Ground-space overlaps and the gap of a qutrit chain with a matrix-product ground state

On an infinite chain with the states |0⟩, |1⟩, |2⟩, Ω has amplitudes ⋯A(s₁)A(s₂)⋯, where
A(0) = [[0,1], [1,1]]
A(1) = [[1,−1], [1,−1]]
A(2) = [[1,0], [−1,−1]]
In H = Σhᵢ, each h projects 2 adjacent sites on the kernel of their density matrix in Ω. Bound the bulk gap Δ.

All bounds are rounded outwards (lower ones down, upper ones up). Percentages come from the printed bounds.

The entries of A(s₁)A(s₂) give the 2-site states that occur in Ω:
(1,1): |00⟩ + |01⟩ − |02⟩ − |10⟩ + 2|12⟩ + |21⟩ + |22⟩
(1,2): |00⟩ − |01⟩ − |02⟩ + |12⟩ + |20⟩ − |21⟩
(2,1): |00⟩ + 2|01⟩ − |10⟩ + 2|12⟩ − |20⟩ − 2|21⟩
(2,2): 2|00⟩ − 2|01⟩ − |02⟩ + |12⟩ − 2|20⟩ + 2|21⟩ + |22⟩
They span 4 of 9 dimensions. Products of length 2 span all 2×2 matrices and 3 sites have exactly 4 zero-energy states. So on any longer stretch those differ only by their end indices, and Ω is the infinite chain's only one.

Lower bounds. Let εₘ be the least nonzero level of m consecutive terms with open ends. Terms more than 1 apart commute, so their products are ≥ 0, and ‖h‖ ≤ 1. Squaring the block and adding its translates, as Knabe did, then gives Δ ≥ (mεₘ − 1)/(m − 1), which no length below makes positive. A semidefinite program also finds a γ for which H² − γH splits into positive m-term pieces and positive distant products, so Δ ≥ γ.
m | largest matrix | εₘ ≥ | unknowns in the program | γ | seconds
2 | 26 | 0.1651 | 11 | fails (≈ −0.39) | 0.02
3 | 80 | 0.1326 | 254 | 0.00448 | 0.1
4 | 242 | 0.1006 | 2927 | 0.0393 | 7
5 | 728 | 0.0881 | – | not run | 0.5

The transfer map E(X) = ΣA(s)XA(s)ᵀ is [[2,−1,−1,2], [0,−2,0,2], [0,0,−2,2], [3,1,1,3]] on X₁₁,X₁₂,X₂₁,X₂₂. From (x + 2)(x − 5)(x² + 2x − 4) = 0 its top eigenvalue is λ = 5, with left eigenvector L = diag(1, 1) and right R = [[10,6], [6,21]]. The next in modulus is −3.24, so the correlation length is 2.30.

Inner products of n-site ground states are entries of Eⁿ:
E²: [[10,2,2,6], [6,6,2,2], [6,2,6,2], [15,−2,−2,19]]
E³: [[38,−8,−8,46], [18,−16,−8,34], [18,−8,−16,34], [87,8,8,79]]
E⁴: [[214,24,24,182], [138,48,32,90], [138,32,48,90], [411,−24,−24,443]]
E⁵: [[974,−80,−80,1070], [546,−144,−112,706], [546,−112,−144,706], [2151,80,80,2055]]
They fix δ = ‖G_XY G_YZ − G_XYZ‖, where G projects on the zero-energy states of adjacent stretches X, Y, Z. Following Fannes, Nachtergaele and Werner, cover the chain by blocks XY of m terms, s = |X| = |Z| sites apart. Each is at least εₘ(1 − G), and those projectors add up to an operator with gap at least 1 − 2δ. Averaging over the s placements gives Δ ≥ (s/m)εₘ(1 − 2δ):
2+1+2 sites: δ ≤ 0.803, no bound
2+2+2 sites: δ ≤ 0.398, Δ ≥ (2/3)·0.1326·0.204 ≥ 0.0180
3+2+3 sites: δ ≤ 0.449, Δ ≥ (3/4)·0.1006·0.102 ≥ 0.00769
3+3+3 sites: δ ≤ 0.314, Δ ≥ (3/5)·0.0881·0.372 ≥ 0.0196
Nachtergaele's martingale method instead sorts an excitation by the leftmost site Z at which it leaves the ground space. If YZ has n sites and m terms, X is infinite and δ√n < 1, then Δ ≥ εₘ(1 − δ√n)²/m:
∞+2+1 sites: δ ≤ 0.414, δ√3 ≤ 0.718, Δ ≥ 0.1651·0.282²/2 ≥ 0.00656
∞+3+1 sites: δ ≤ 0.291, δ√4 ≤ 0.582, Δ ≥ 0.1326·0.418²/3 ≥ 0.00772
∞+4+1 sites: δ ≤ 0.18, δ√5 ≤ 0.403, Δ ≥ 0.1006·0.597²/4 ≥ 0.00896
∞+5+1 sites: δ ≤ 0.122, δ√6 ≤ 0.299, Δ ≥ 0.0881·0.701²/5 ≥ 0.00865

One site has density matrix [[64,−26,−37], [−26,38,15], [−37,15,53]]/155. A single mode Σₓe^(ikx)(Oₓ − ⟨O⟩)Ω is orthogonal to Ω, so Δ is at most its energy f/S, where f and S are the Fourier sums over all x of ⟨O₀†HOₓ⟩ and of the connected Cₓ = ⟨O₀†Oₓ⟩. Cₓ and S come from unrounded values:
O | ⟨O⟩ | C₀, C₁, C₂ | f | k | S | Δ ≤
|0⟩⟨0| | 64/155 | 0.242, 179/4805, −38/4805 | 0.23535 + 0.12760 cos k | 2π/3 | 0.22903 | 0.750
|0⟩⟨1| | −26/155 | 0.217, −0.0436, 0.0230 | 0.212 − 0.0229 cos k | π | 334/775 | 0.546
|0⟩⟨2| | −37/155 | 0.285, −0.0299, 0.0212 | 0.3086 − 0.006172 cos k | π | 998/2325 | 0.734
|1⟩⟨0| | −26/155 | 0.385, −0.0436, 0.0230 | 0.3782 + 0.1051 cos k | π | 464/775 | 0.457
|1⟩⟨1| | 38/155 | 0.185, −0.0601, 0.0380 | 0.138 + 0.00287 cos k | π | 0.522 | 0.259
|1⟩⟨2| | 3/31 | 0.333, −8/24025, 0.00251 | 0.514 + 0.0489 cos k | π | 0.350 | 1.33
|2⟩⟨0| | −37/155 | 0.356, −0.0299, 0.0212 | 0.336 + 0.0684 cos k | π | 0.500 | 0.536
|2⟩⟨1| | 3/31 | 0.236, −8/24025, 0.00251 | 0.372 + 0.00270 cos k | π | 0.254 | 1.46
|2⟩⟨2| | 53/155 | 0.225, −0.0769, 0.0480 | 0.1495 + 0.02525 cos k | π | 506/775 | 0.191
Optimizing a plane wave of one tensor that replaces the A's on 1, 2, 3, 4, 5 sites (8, 24, 72, 216, 648 parameters, 2 s) gives Δ ≤ 0.0525, 0.0415, 0.0411, 0.0410, 0.0410 at k = π.

So 0.0393 ≤ Δ ≤ 0.0410, a width of 4.1% of the upper bound. Overlapping blocks reach 48% of the upper bound, and the martingale method 22%.